Local energies for Rydberg atoms with blockade on a cube

The bonds ⟨ij⟩ are 1–2, 1–4, 1–5, 2–3, 2–6, 3–4, 3–7, 4–8, 5–6, 5–8, 6–7, 7–8. Each atom is 0 or 1 (excited, at energy δ), and bonded atoms are never both excited. Each allowed flip has amplitude −g. Enclose the lowest eigenvalue E₀ for
  (a) g = 3; δ = 2
  (b) g = 3; δ = 4

Bounds are rounded outwards (lower ones down, upper ones up). Percentages come from the rounded numbers as printed.

(a) No off-diagonal element is positive, so by Perron–Frobenius some ground state is nonnegative and has every symmetry. Up to the site permutations (1 2 3 7 8 5)(4 6), (1 3)(5 7) and (1 6)(4 7), the amplitudes (with their weights) are ψ₁ on 00000000 (1), ψ₂ on 10000000 (8), ψ₃ on 10100000 (12), ψ₄ on 10000010 (4), ψ₅ on 10100100 (8), ψ₆ on 10100101 (2). The weight w counts the configurations that share an amplitude. H is symmetric for the squared norm Σ wψ², and ⟨H⟩ = Σ wψ(Hψ)/Σ wψ². On the amplitudes, H acts as
  (Hψ)₁ = −24ψ₂
  (Hψ)₂ = −3ψ₁ + 2ψ₂ − 9ψ₃ − 3ψ₄
  (Hψ)₃ = −6ψ₂ + 4ψ₃ − 6ψ₅
  (Hψ)₄ = −6ψ₂ + 4ψ₄
  (Hψ)₅ = −9ψ₃ + 6ψ₅ − 3ψ₆
  (Hψ)₆ = −12ψ₅ + 8ψ₆
The row sums are −24, −13, −8, −2, −6, −4, so E₀ ≥ −24 (Gershgorin).

For any positive ψ, the lowest level is a weighted average of the entry-by-entry ratios Hψ/ψ, as the overlap of ψ with that nonnegative ground state shows. So the least ratio is a lower bound (Barta), while ⟨H⟩ is an upper bound. ψ = (6, 3, 2, 2, 2, 2) gives Hψ = (−72, −36, −22, −10, −12, −8), with ratios −12, −12, −11, −5, −6, −4. The least gives E₀ ≥ −12, and ⟨H⟩ = (−432 − 864 − 528 − 80 − 192 − 32)/(36 + 72 + 48 + 16 + 32 + 8) = −532/53 ≤ −10.0377.

ψ = (20, 9, 5, 4, 3, 2) gives Hψ = (−216, −99, −52, −38, −33, −20), with ratios −10.8, −11, −10.4, −9.5, −11, −10. The least gives E₀ ≥ −11, and ⟨H⟩ = (−4320 − 7128 − 3120 − 608 − 792 − 80)/(400 + 648 + 300 + 64 + 72 + 8) = −4012/373 ≤ −10.7560.

ψ = (73, 33, 18, 14, 11, 7) gives Hψ = (−792, −357, −192, −142, −117, −76), with ratios of about −10.85, −10.82, −10.67, −10.14, −10.64, −10.86. The least gives E₀ ≥ −76/7 ≥ −10.8572, and ⟨H⟩ = (−57816 − 94248 − 41472 − 7952 − 10296 − 1064)/(5329 + 8712 + 3888 + 784 + 968 + 98) ≤ −10.7613.

Hence −10.8572 ≤ E₀ ≤ −10.7613, a gap of 0.89% of the trial energy's depth below the best unsymmetrized configuration (at 0). Numerically (uncertified) E₀ ≈ −10.7629, so the lower bound has 98% of the slack.

(b) Now
  (Hψ)₁ = −24ψ₂
  (Hψ)₂ = −3ψ₁ + 4ψ₂ − 9ψ₃ − 3ψ₄
  (Hψ)₃ = −6ψ₂ + 8ψ₃ − 6ψ₅
  (Hψ)₄ = −6ψ₂ + 8ψ₄
  (Hψ)₅ = −9ψ₃ + 12ψ₅ − 3ψ₆
  (Hψ)₆ = −12ψ₅ + 16ψ₆
The row sums are −24, −11, −4, 2, 0, 4, so E₀ ≥ −24.

ψ = (5, 2, 1, 1, 1, 1) gives Hψ = (−48, −19, −10, −4, 0, 4), with ratios −9.6, −9.5, −10, −4, 0, 4. The least gives E₀ ≥ −10, and ⟨H⟩ = (−240 − 304 − 120 − 16 + 8)/(25 + 32 + 12 + 4 + 8 + 2) = −672/83 ≤ −8.0963.

ψ = (75, 28, 12, 10, 6, 3) gives Hψ = (−672, −251, −108, −88, −45, −24), with ratios of about −8.96, −8.96, −9, −8.8, −7.5, −8. The least gives E₀ ≥ −9, and ⟨H⟩ = (−50400 − 56224 − 15552 − 3520 − 2160 − 144)/(5625 + 6272 + 1728 + 400 + 288 + 18) ≤ −8.9316.

Hence −9 ≤ E₀ ≤ −8.9316, a gap of 0.77% of the trial energy's depth below the best unsymmetrized configuration (at 0). Numerically E₀ ≈ −8.9343, so the lower bound has 96% of the slack.